Proving Temple's hypothesis for ¹A₁, ³B₂ and ¹B₂ in Be₂H⁷⁺ (isosceles triangle with apex angle 30°, R = 0.8 bohr)

Two electrons move in the continuum around fixed nuclei: Be(1) and Be(2) are each a distance R from H, at an angle of 30°, where R = 0.8. In atomic units Ĥ = h₁ + h₂ + 1/r₁₂, with h = −∇²/2 − 4/r_Be(1) − 1/r_H − 4/r_Be(2). Energies omit the nuclear repulsion, 16/0.4141 + 2·4/0.8 ≈ 48.64. The point group is C2v, with Be(1) at (0, 0.21, −0.09), H at (0, 0, 0.69) and Be(2) at (0, −0.21, −0.09). In each of the sectors ¹A₁ (totally symmetric), ³B₂ (transforming like y) and ¹B₂, the levels are E₀ ≤ E₁ ≤ …, with each multiplet counted once. How much repulsion must a bound on E₁ keep for Temple's inequality to bound E₀?

Bounds are rounded outwards (lower ones and ρ down, upper ones up). Gaps and widths come from the printed numbers, and the gaps are rounded up.

For a normalized ψ of K symmetrized correlated Gaussians, λ = ⟨Ĥ⟩ is an upper bound and r = (Ĥ − λ)ψ is the residual. If λ < ρ ≤ E₁, then (Ĥ − E₀)(Ĥ − ρ) ≥ 0, which gives Temple's E₀ ≥ λ − ‖r‖²/(ρ − λ). Even with half its kinetic energy, h is certified to stay above −30. So with T the electrons' kinetic energy and any s > 0, Ĥ + c ≥ (T + s)/2 for c = 60 + s/2. Dividing the product by Ĥ + c discounts the residual's short wavelengths, and gives the weighted bound E₀ ≥ λ − μ(ρ + c)/(ρ − λ) for a certified μ ≥ 2⟨r|(T + s)⁻¹|r⟩. Both norms are rounded up far enough to cover the rounding of λ.

The states of h below −3.2 are counted by the eigenvalues above 1 of its Birman–Schwinger kernel. Expanding that in 1518 Sturmians, with a bound on the rest, shows that eigenvalue number 15 is at most 0.918, so there are only 14: 7×a₁ + 3×b₂ + 3×b₁ + a₂. Gaussian orbitals |i⟩ approximate those, and 3×b₂ + 3×b₁ + 5×a₁ + a₂ more, marked °, allow for correlation. Bounds on their residuals prove h ≥ Σ eᵢ|i⟩⟨i| − 3.2(1 − P), where P projects on all 26. These are the main ones used below, with their radius about the centre of charge, their mean inverse distance from each kind of centre (which shows where they sit) and their e:

orbital | √⟨r²⟩ | ⟨1/r_Be(1)⟩ | ⟨1/r_H⟩ | e
1a₁ | 0.362 | 3.77 | 1.29 | −20.455
1b₂ | 0.550 | 2.90 | 1.17 | −11.393
2a₁ | 0.741 | 1.63 | 1.95 | −8.804
3a₁ | 1.0 | 1.40 | 0.92 | −7.022
2b₂ | 1.3 | 1.11 | 0.93 | −4.854
3b₂ | 1.3 | 0.99 | 0.81 | −4.455
6a₁ | 1.7 | 0.82 | 0.86 | −4.081
4b₂° | 1.3 | 2.08 | 0.87 | −2.029
9a₁° | 1.2 | 1.65 | 1.03 | −1.451
5b₂° | 0.96 | 1.91 | 1.18 | −1.312
10a₁° | 0.94 | 2.17 | 1.10 | −0.994
12a₁° | 0.64 | 2.68 | 2.43 | 1.993
6b₂° | 0.58 | 3.99 | 1.19 | 8.055

Without repulsion a configuration has its bare energy, the sum of its e. A state with an electron outside P is only known to lie above −20.455 − 3.2 = −23.655, a ceiling on every bound from these orbitals. Bazley's projection restores part of the repulsion: by Cauchy–Schwarz, 1/r₁₂ is at least the operator that is (Q r₁₂ Q)⁻¹ on a set Q of configurations and 0 elsewhere, so that replacement lowers every level. A bound is set either by an eigenvalue of the matrix inside Q or by something left outside. Q starts from the lowest two configurations. Each later step adds the lowest one outside if that holds the bound down, and otherwise the one that gains most at that step. The first few give a certificate: with their bare energies D on a diagonal and a rounded matrix M ≥ Q r₁₂ Q, completing squares in D + M⁻¹ − x leaves as many negative ones as there are eigenvalues below x. That is done with the exact M⁻¹ and shown rounded, without terms under 0.0005, and rounding M and x can leave it a little below the table's row for the same configurations. The conclusions use each table's last row, and not these short certificates. Each table also shows how far below λ the two bounds on E₀ fall with that ρ, rounded up.

¹A₁ has 12·13/2 (a₁⊗a₁) + 6·7/2 (b₂⊗b₂) + 6·7/2 (b₁⊗b₁) + 2·3/2 (a₂⊗a₂) = 123 configurations. With K = 128 (13 s), λ = −38.1139697, ‖r‖² = 1.84, s = 10, c = 65 and μ = 1.01×10⁻⁵.

added to Q | its bare energy | ρ set by | ρ | ρ − λ | Temple gap | weighted gap
nothing |  | 1a₁ 2a₁ | −29.259 | 8.8549697 | 0.208 | 0.0000408
(1a₁)² | −20.455 − 20.455 = −40.910 | 1a₁ 2a₁ | −29.259 | 8.8549697 | 0.208 | 0.0000408
1a₁ 2a₁ | −20.455 − 8.804 = −29.259 | Q's matrix | −27.904 | 10.2099697 | 0.181 | 0.0000367
1a₁ 6a₁ | −20.455 − 4.081 = −24.536 | Q's matrix | −27.858 | 10.2559697 | 0.180 | 0.0000366
1a₁ 9a₁° | −20.455 − 1.451 = −21.906 | Q's matrix | −27.815 | 10.2989697 | 0.179 | 0.0000365
1a₁ 12a₁° | −20.455 + 1.993 = −18.462 | Q's matrix | −27.791 | 10.3229697 | 0.179 | 0.0000365
1a₁ 10a₁° | −20.455 − 0.994 = −21.449 | Q's matrix | −27.767 | 10.3469697 | 0.178 | 0.0000364
all 123 |  | Q's matrix | −27.667 | 10.4469697 | 0.177 | 0.0000361

Dropping the repulsion already gives ρ > λ. For the first three, with x = −27.86:

rows of M | rows of M⁻¹, to four decimals | diagonal of D + M⁻¹ − x
0.455  −0.037  −0.015 | 2.2088  0.1207  0.0369 | −10.8412
−0.037  0.742  −0.212 | 0.1207  1.4077  0.1888 | 0.0087
−0.015  −0.212  1.590 | 0.0369  0.1888  0.6545 | 3.9785

The quadratic form is about −10.841(v₁ − 0.011v₂ − 0.003v₃)² + 3.979(v₃ + 0.048v₂)² + 0.0010v₂². Outside Q nothing is below 1a₁ 3a₁ at −27.477, so E₁ ≥ −27.86, against the table's −27.858.

³B₂ has 12·6 (a₁⊗b₂) + 6·2 (b₁⊗a₂) = 84 configurations. With K = 256 (44 s), λ = −30.1641216, ‖r‖² = 1.21, s = 20, c = 70 and μ = 8.08×10⁻⁶.

added to Q | its bare energy | ρ set by | ρ | ρ − λ | Temple gap | weighted gap
nothing |  | 1a₁ 2b₂ | −25.309 | 4.8551216 | 0.250 | 0.0000744
1a₁ 1b₂ | −20.455 − 11.393 = −31.848 | 1a₁ 2b₂ | −25.309 | 4.8551216 | 0.250 | 0.0000744
1a₁ 2b₂ | −20.455 − 4.854 = −25.309 | 1a₁ 3b₂ | −24.910 | 5.2541216 | 0.231 | 0.0000694
1a₁ 3b₂ | −20.455 − 4.455 = −24.910 | Q's matrix | −24.535 | 5.6291216 | 0.215 | 0.0000653
1a₁ 4b₂° | −20.455 − 2.029 = −22.484 | Q's matrix | −24.482 | 5.6821216 | 0.213 | 0.0000648
1a₁ 6b₂° | −20.455 + 8.055 = −12.400 | Q's matrix | −24.469 | 5.6951216 | 0.213 | 0.0000646
1a₁ 5b₂° | −20.455 − 1.312 = −21.767 | Q's matrix | −24.463 | 5.7011216 | 0.213 | 0.0000646
all 84 |  | Q's matrix | −24.442 | 5.7221216 | 0.212 | 0.0000644

Dropping the repulsion already gives ρ > λ. For the first three, with x = −24.536:

rows of M | rows of M⁻¹, to four decimals | diagonal of D + M⁻¹ − x
0.682  −0.123  0.052 | 1.4951  0.1367  −0.0542 | −5.8169
−0.123  1.318  −0.068 | 0.1367  0.7733  0.0360 | 0.0003
0.052  −0.068  1.263 | −0.0542  0.0360  0.7959 | 0.4219

The quadratic form is about −5.817(v₁ − 0.024v₂ + 0.009v₃)² + 0.422(v₃ + 0.082v₂)² + 0.0007v₂². Outside Q nothing is below the ceiling at −23.655, so E₁ ≥ −24.536, against the table's −24.535.

¹B₂ has 12·6 (a₁⊗b₂) + 6·2 (b₁⊗a₂) = 84 configurations. With K = 256 (47 s), λ = −29.2514167, ‖r‖² = 1.33, s = 20, c = 70 and μ = 7.73×10⁻⁶.

added to Q | its bare energy | ρ set by | ρ | ρ − λ | Temple gap | weighted gap
nothing |  | 1a₁ 2b₂ | −25.309 | 3.9424167 | 0.338 | 0.0000877
1a₁ 1b₂ | −20.455 − 11.393 = −31.848 | 1a₁ 2b₂ | −25.309 | 3.9424167 | 0.338 | 0.0000877
1a₁ 2b₂ | −20.455 − 4.854 = −25.309 | 1a₁ 3b₂ | −24.910 | 4.3414167 | 0.307 | 0.0000803
1a₁ 3b₂ | −20.455 − 4.455 = −24.910 | Q's matrix | −24.505 | 4.7464167 | 0.281 | 0.0000741
1a₁ 4b₂° | −20.455 − 2.029 = −22.484 | Q's matrix | −24.434 | 4.8174167 | 0.277 | 0.0000732
1a₁ 6b₂° | −20.455 + 8.055 = −12.400 | Q's matrix | −24.408 | 4.8434167 | 0.275 | 0.0000728
1a₁ 5b₂° | −20.455 − 1.312 = −21.767 | Q's matrix | −24.399 | 4.8524167 | 0.275 | 0.0000727
all 84 |  | Q's matrix | −24.354 | 4.8974167 | 0.272 | 0.0000721

Dropping the repulsion already gives ρ > λ. For the first three, with x = −24.506:

rows of M | rows of M⁻¹, to four decimals | diagonal of D + M⁻¹ − x
0.501  −0.156  0.065 | 2.0841  0.2434  −0.0948 | −5.2579
−0.156  1.310  −0.066 | 0.2434  0.7938  0.0290 | −0.0092
0.065  −0.066  1.260 | −0.0948  0.0290  0.8001 | 0.3961

The quadratic form is about −5.258(v₁ − 0.046v₂ + 0.018v₃)² + 0.398(v₃ + 0.062v₂)² + 0.0005v₂². Outside Q nothing is below the ceiling at −23.655, so E₁ ≥ −24.506, against the table's −24.505.

Below, E₀ is enclosed by λ and the smallest gap. Separate Ritz calculations bound E₁ from above. The width of E₀'s enclosure is given relative to the ionization energy (the ion's ground energy, from a separate trial function, less this level's upper bound: −20.453 + 38.113 = 17.660 for ¹A₁, −20.453 + 30.164 = 9.711 for ³B₂, −20.453 + 29.251 = 8.798 for ¹B₂).

sector | leading configurations of E₀ → E₁ (uncertified) | E₀ | width | E₁ | E₁ − E₀
¹A₁ | (1a₁)² (over 99%) → 1a₁ 2a₁ (98%) | [−38.1140058, −38.1139697] | 0.00020% | [−27.667, −27.597] | [10.446, 10.518]
³B₂ | 1a₁ 1b₂ (over 99%) → 1a₁ 2b₂ (99%) | [−30.1641860, −30.1641216] | 0.00066% | [−24.442, −24.392] | [5.722, 5.773]
¹B₂ | 1a₁ 1b₂ (98%) → 1a₁ 2b₂ (98%) | [−29.2514888, −29.2514167] | 0.00082% | [−24.354, −24.246] | [4.897, 5.006]

The second Ritz value of ψ's Gaussians, −27.301 in ¹A₁ and −24.308 in ³B₂, is above E₁ and would be a false ρ. The lowest triplet is ³B₂, as the same methods give ³A₁ ≥ −27.889, ³B₁ ≥ −27.247 and ³A₂ ≥ −23.959.